Relaxation rate of a birth–death process with cooperatively repressed production

A count n = 0, 1, 2, … rises by one at rate b(n) = 2n/(n + 2) + 50/(n² + 1) (saturating self-activation + cooperatively repressed production) and falls by one at rate d(n) = 0.5n (decay). Bound the generator's gap Δ, with no cut-off on n.

Bounds are rounded outwards (lower ones down, upper ones up), and the constant B in Hardy's inequality is rounded up. Percentages come from the printed bounds.

For any observable f, the differences f(n+1) − f(n) decay under a tridiagonal matrix whose row n is −d(n), a(n) = b(n) + d(n+1), −b(n+1). Constants drop out, so its lowest level is Δ. A positive trial vector with successive ratios v(n) gives Chen's Barta-type bound Δ ≥ inf κ(n), κ = a(n) − d(n)/v(n−1) − b(n+1)v(n).
With v = 1, κ = (n⁶ + 7n⁵ + 11n⁴ + 213n³ + 1106n² + 1706n + 596)/[2(n + 2)(n + 3)(n² + 1)(n² + 2n + 2)], and runs 149/6, 91/6, 5.3, 2.43, 1.42, 1.00, 0.796, 0.686, 0.623, 0.584, 0.560, 0.543, 0.532, 0.524, …. Its least value is further out, at n = 42, so Δ ≥ 0.499.
With v = 7/6, κ = (3n⁷ + 28n⁶ + 134n⁵ − 186n⁴ + 2603n³ + 20646n² + 33972n + 10360)/[42(n + 2)(n + 3)(n² + 1)(n² + 2n + 2)], and runs 185/9, 563/42, 463/105, 1.93, 1.15, 0.882, 0.798, 463/585, 0.820, 0.867, …. Its least value is at n = 7, so Δ ≥ 463/585.

From π(n+1)/π(n) = b(n)/d(n+1), the equilibrium π runs 2.0×10⁻⁶, 0.00020, 0.0052, 0.038, 0.12, 0.20, 0.23, 0.18, 0.12, 0.062, 0.028, 0.011, 0.0038, …, with median 6. Hardy's inequality gives Δ ≥ 1/(4B), where B is the largest product of a tail's probability and the resistance Σ1/(πb) between it and the median. From the unrounded π, the largest on each side are 0.1622 × 3.446 for n ≤ 4 and 0.2243 × 3.670 for n ≥ 8. So Δ ≥ 1/(4 × 0.824) ≥ 0.303.

To force κ ≥ x, take p(n) = b(n+1)v(n) from the pivots p(n) = a(n) − x − b(n)d(n)/p(n−1):
n | b | d | a | p at x = 0.88, rounded down | at 0.9, up
0 | 50 | 0 | 50.5 | 49.6 | 49.6
1 | 77/3 | 0.5 | 80/3 | 25.5 | 25.6
2 | 11 | 1 | 12.5 | 11.1 | 11.2
3 | 6.2 | 1.5 | 8.2 | 6.48 | 6.47
4 | 218/51 | 2 | 691/102 | 4.57 | 4.56
5 | 305/91 | 2.5 | 578/91 | 3.63 | 3.62
6 | 211/74 | 3 | 235/37 | 3.11 | 3.09
7 | 23/9 | 3.5 | 59/9 | 2.79 | 2.77
8 | 154/65 | 4 | 893/130 | 2.59 | 2.55
9 | 1013/451 | 4.5 | 3268/451 | 2.46 | 2.39
10 | 655/303 | 5 | 4643/606 | 2.38 | 2.24
11 | 1667/793 | 5.5 | 6425/793 | 2.36 | 2.05
12 | 418/203 | 6 | 3475/406 | 2.44 | 1.64
13 | 517/255 | 6.5 | 2302/255 | – | 0.0919
14 | 1579/788 | 7 | 7489/788 | – | −144
As p(12) ≥ (6/5)b(13), continue with v = 6/5. Then κ(13 + j) − 0.88 ≥ (25j⁷ + 2216j⁶ + 83200j⁵ + 1705854j⁴ + 20484817j³ + 142772942j² + 528217570j + 786597600)/[300(j + 16)(j + 15)(j² + 28j + 197)(j² + 26j + 170)] ≥ 0, so Δ ≥ 0.88. The pivot −144 shows that a finite block has a level at or below 0.9, so Δ ≤ 0.9.

The same two tests, with x optimized:
pivots kept | tail v | Δ ≥ | Δ ≤ | width over the best upper bound | seconds
3 | 7/6 | 0.791 | 11.8 | 1238% | 0.3
6 | 7/6 | 0.791 | 2.65 | 209% | 0.4
9 | 7/6 | 0.866 | 1.21 | 39% | 0.3
11 | 9/8 | 0.8870 | 0.972 | 9.6% | 0.4
14 | 11/10 | 0.88886 | 0.8952 | 0.71% | 0.3
17 | 11/10 | 0.889047 | 0.88925 | 0.023% | 0.3
20 | 11/10 | 0.889057 | 0.889061 | <0.001% | 0.3

So 0.889057 ≤ Δ ≤ 0.889061, a width of under 0.001% of the upper bound. Hardy reaches 34% of that bound, and v = 7/6 reaches 89%. The test function n has ⟨b⟩/Var n ≈ 3.12/3.22, about 1.09 times that bound (uncertified).